The Hartree–Fock weight in quartet MgN, from energy moments

MgN has a bond of 2.09 Å, with z pointing from Mg to N. Ĥ is the Coulomb Hamiltonian of 7 electrons (12 more are frozen) in 8 orbitals: 5σ² 6σ² 7σ¹ 2π² of Hartree–Fock (ROHF) in cc-pVTZ, and the 3 virtual combinations closest to the ANO-RCC-MB space. Its rounded integrals define a finite-basis problem, not the continuum one. Energies are in mEh, with totals counted from E(ROHF) = −253.996 Eh. The spin-averaged Fock levels are 5σ −889 (89% on N), 6σ −371 (85% on N), 7σ −125 (92% on Mg), 2π −115 (97% on N), 3π 92 (97% on Mg) and 8σ 234 (82% on Mg). Percentages are uncertified weights of orbitals on atoms and, below, of vectors in excitations i → a of the ROHF determinant (only the largest are listed).

ψ is the lowest of 352 ⁴A₂ states (in C₂v), with energy E₀. Bound w = |⟨Φ|ψ⟩|², for the ROHF determinant Φ, from its Lanczos coefficients a_k (diagonal) and b_k, which encode its energy moments, and a sharp floor under the second level. Bounds are rounded outwards. Widths are taken from the printed bounds; other table entries, intermediate steps and diagnostics use unrounded values.

As exceptions, (V/D)², the share of the variance and the share of the slack come from the printed numbers.

The second ⁴A₂ level (66% 6σ → 7σ), rounded down, is β = 73. A verified Cholesky factorization of Ĥ − β plus a rank-one term proves that only ψ lies below it (this step needs the whole matrix, and is not timed below). So w is Φ's whole weight below 73. These are the heaviest excitations in ψ, each with the norm V and mean energy D of its part of ĤΦ, and the first-order weight (V/D)² (all uncertified):
excitation | coupling V | energy D | (V/D)² | weight in ψ
6σ → 7σ | 0 | – | 0 | 0.022
6σ → 8σ | 29 | 336 | 0.0074 | 0.018
6σ 7σ → 3π² | 23 | 385 | 0.0036 | 0.011
6σ 2π → 7σ 3π | 28 | 840 | 0.0011 | 0.0033
6σ 7σ → 2π 3π | 8 | 200 | 0.0016 | 0.0032

Their V² make up 14% of the variance, b₁² = 124.88². With a₁ = 0, Cantelli's inequality gives w ≥ 73²/(73² + 124.88²) ≈ 0.254. Next, a₂ = 1054.54, so the Ritz values are 527.27 ∓ √(527.27² + 124.88²) = −14.59 and 1069.13. As E₀ is below the first, averaging (Ĥ − 1069.13)² in Φ gives w ≤ (124.88² + 1069.13²)/1083.72² ≈ 0.987 (Gauss). For the other side, the pivots of the Lanczos matrix minus β start from d₁ = −73, with d₂ = 1054.54 − 73 + 124.88²/73 = 1195.2. Closing the chain with a* = β + b₂²/d₂ = 73 + 578.79²/1195.2 = 353.3 makes β an eigenvalue, with the levels −54.3, 73 and 1389.2 (Gauss–Radau) and the lowest eigenvector (1, −0.4351, 0.6178). No spectrum with these moments has less weight below β (Chebyshev–Markov–Stieltjes), so w ≥ 1/(1 + 0.4351² + 0.6178²) ≈ 0.636.

Repeating this for 10 steps (2 ms to find a_k and b_k), the lowest levels also enclose E₀ (Lehmann, Ritz). The last column uses the uncertified w = 0.92144:
k | a_k | b_k | d_k | a* | E₀ ≥ | E₀ ≤ | w ≥ | w ≤ | width/(1 − w)
1 | 0 | 125 | −73 | −141 | −213.7 | 0 | 0.254 | 1 | 9.5
2 | 1055 | 579 | 1195 | 353 | −54.4 | −14.5 | 0.636 | 0.987 | 4.5
3 | 1499 | 892 | 1146 | 767 | −33.5 | −18.3 | 0.795 | 0.976 | 2.3
4 | 2298 | 1335 | 1531 | 1237 | −27.3 | −19.7 | 0.863 | 0.970 | 1.4
5 | 2720 | 1581 | 1483 | 1758 | −25.2 | −20.6 | 0.890 | 0.963 | 0.93
6 | 3086 | 1423 | 1327 | 1599 | −24.3 | −21.5 | 0.903 | 0.955 | 0.66
7 | 2832 | 1267 | 1233 | 1375 | −23.8 | −22.1 | 0.911 | 0.946 | 0.45
8 | 2794 | 1521 | 1419 | 1705 | −23.54 | −22.54 | 0.916 | 0.940 | 0.31
9 | 2949 | 1402 | 1244 | 1654 | −23.41 | −22.81 | 0.919 | 0.935 | 0.20
10 | 2371 | 1034 | 717 | 1566 | −23.36 | −23.06 | 0.9203 | 0.9290 | 0.11

At k = 3, 70% of the slack is in the lower bound, whose spectrum puts 0.19 at 73. The true second level has 0.047, and the heaviest excited levels have 0.047 at 73 (66% 6σ → 7σ), 0.0032 at 176 (85% 6σ 7σ → 2π 3π) and 0.0028 at 273 (56% 6σ → 8σ), uncertified. Lowering β to 25 or −4 would leave w ≥ 0.494 or 0.082. Knowing E₀ = −23.31 would give Eckart's w ≥ 73/96.31 ≈ 0.757, and Gordon's w ≤ 1/(1 + (23.31/124.88)²) ≈ 0.967, and then [0.883, 0.951] at k = 2, [0.907, 0.941] at k = 3 and [0.915, 0.934] at k = 4.

Varying Mg–N, with new orbitals each time:
Mg–N | b₁ | a₂ | b₂ | β | w ≥ (Cantelli) | w at k = 2 | w later | heaviest excitation
1.80 Å | 116 | 1221 | 603 | 104 | 0.446 | [0.805, 0.992] | [0.9606, 0.9634] at k = 10 | 0.79% 6σ → 7σ
2.09 Å | 125 | 1055 | 579 | 73 | 0.254 | [0.636, 0.987] | [0.9208, 0.9252] at k = 11 | 2.2% 6σ → 7σ
2.40 Å | 138 | 822 | 553 | 37 | 0.067 | [0.309, 0.975] | [0.8230, 0.8277] at k = 13 | 6.4% 6σ → 7σ

So w falls at each step from 1.80 Å to 2.40 Å.